The transverse-field Ising model on a 7-site fragment of the face-centred cubic lattice, at Γ = 2

With Pauli matrices on 7 sites, H = C − Γ Σ Xᵢ and C = Σ J ZᵢZⱼ over 10 bonds:
J = 2 on 1–2, 2–4, 3–5, 4–7, 5–6, 6–7
J = 1 on 4–6
J = −1 on 1–3, 1–4, 3–6
Bound the lowest energy E₀.

Bounds are rounded outwards (lower ones down, upper ones up), and the values g(b) are rounded down before they are summed. Errors come from the printed bounds.

C is least, −14, in 2 configurations, such as {1,3,4,6} down, which frustrates 4–6. So −14 − 7×2 = −28 ≤ E₀ ≤ −14. Give each site half of its bonds' energy, of size at most ½Σ|J|. Xᵢ anticommutes with that, so E₀ ≥ −5×√(2² + 2²) − 2×√(2² + 3²) ≥ −21.354.

No off-diagonal element is positive, so E₀ ≥ min Hψ/ψ over configurations, for any ψ > 0 (Barta). Take ψ = r^(C/2) with r = 0.806. If flipping site i raises C by 2bᵢ, then Hψ/ψ = Σ g(bᵢ) with g(b) = −b/2 − 2×0.806ᵇ, which is at least −3.549 at b = 6, −2.845 at 4, −2.3 at 2, −2 at 0, −2.079 at −2, −2.74 at −4, −4.295 at −6. The worst configuration at each value of C:
C | configurations | down spins of the worst | Hψ/ψ
−14 | 2 | {1,3,4,6} | 7g(4) ≥ −19.915
−10 | 4 | {1,4,5} | g(6) + 2g(4) + 3g(2) + g(0) ≥ −18.139
−6 | 30 | {1,3,4} | g(6) + 2g(4) + g(2) + 2g(0) + g(−4) ≥ −18.279
−2 | 16 | {1,4} | g(6) + g(4) + g(2) + g(0) + 2g(−2) + g(−4) ≥ −17.592
2 | 54 | {2,3} | g(4) + g(2) + 3g(0) + g(−4) + g(−6) ≥ −18.18
6 | 12 | {1,3} | 2g(2) + 2g(0) + g(−4) + 2g(−6) ≥ −19.93
10 | 10 | {1} | 2g(0) + g(−2) + 3g(−4) + g(−6) ≥ −18.594
So Barta's bound is E₀ ≥ −19.93.

The eigenvector certifies −18.06940 ≤ E₀ ≤ −18.06939. It has mean X ≈ 0.66, and weight ≈ 0.42 on the 2 minima of C. Optimized Barta and Rayleigh bounds, with sizes counted after symmetry, and errors from that upper end relative to the 4.06939 that it gains below −14:
  log ψ ∝ C (1 parameter): −19.912 (45%) and −17.820 (6.1%)
  a weight per bond (6 parameters): −18.988 (23%) and −17.908 (4.0%)
  + ZᵢZⱼ at distance 2 (11 parameters): −18.354 (7.0%) and −18.055 (0.35%)
  + all ZᵢZⱼ (12 parameters): −18.308 (5.9%) and −18.057 (0.30%)
  + any function of each bᵢ (16 parameters): −18.162 (2.3%) and −18.0651 (0.11%)
Minimizing ⟨H⟩ subject only to ⟨O†O⟩ ≥ 0 needs no enumeration. It gives −18.503 (11%; 40 moments) with O spanned by 1 and single Paulis, −18.503 (11%; 79 moments) with bond ZZ too and −18.0761 (0.16%; 410 moments, 0.2 s) with all bond strings.

The two simple lower bounds at other fields, each retuned, with wC shared out among the sites and the rest bounded by C's minimum:
Γ | w | anticommutation ≥ | r | Barta ≥ | E₀ ≤
0.25 | 0.2 | −14.86 | 0.56 | −14.18 | −14.05
1 | 0.8 | −17.44 | 0.715 | −15.83 | −14.89
3 | 1 | −26.52 | 0.8558 | −25.27 | −23.56
10 | 1 | −71.88 | 0.9512 | −71.32 | −70.71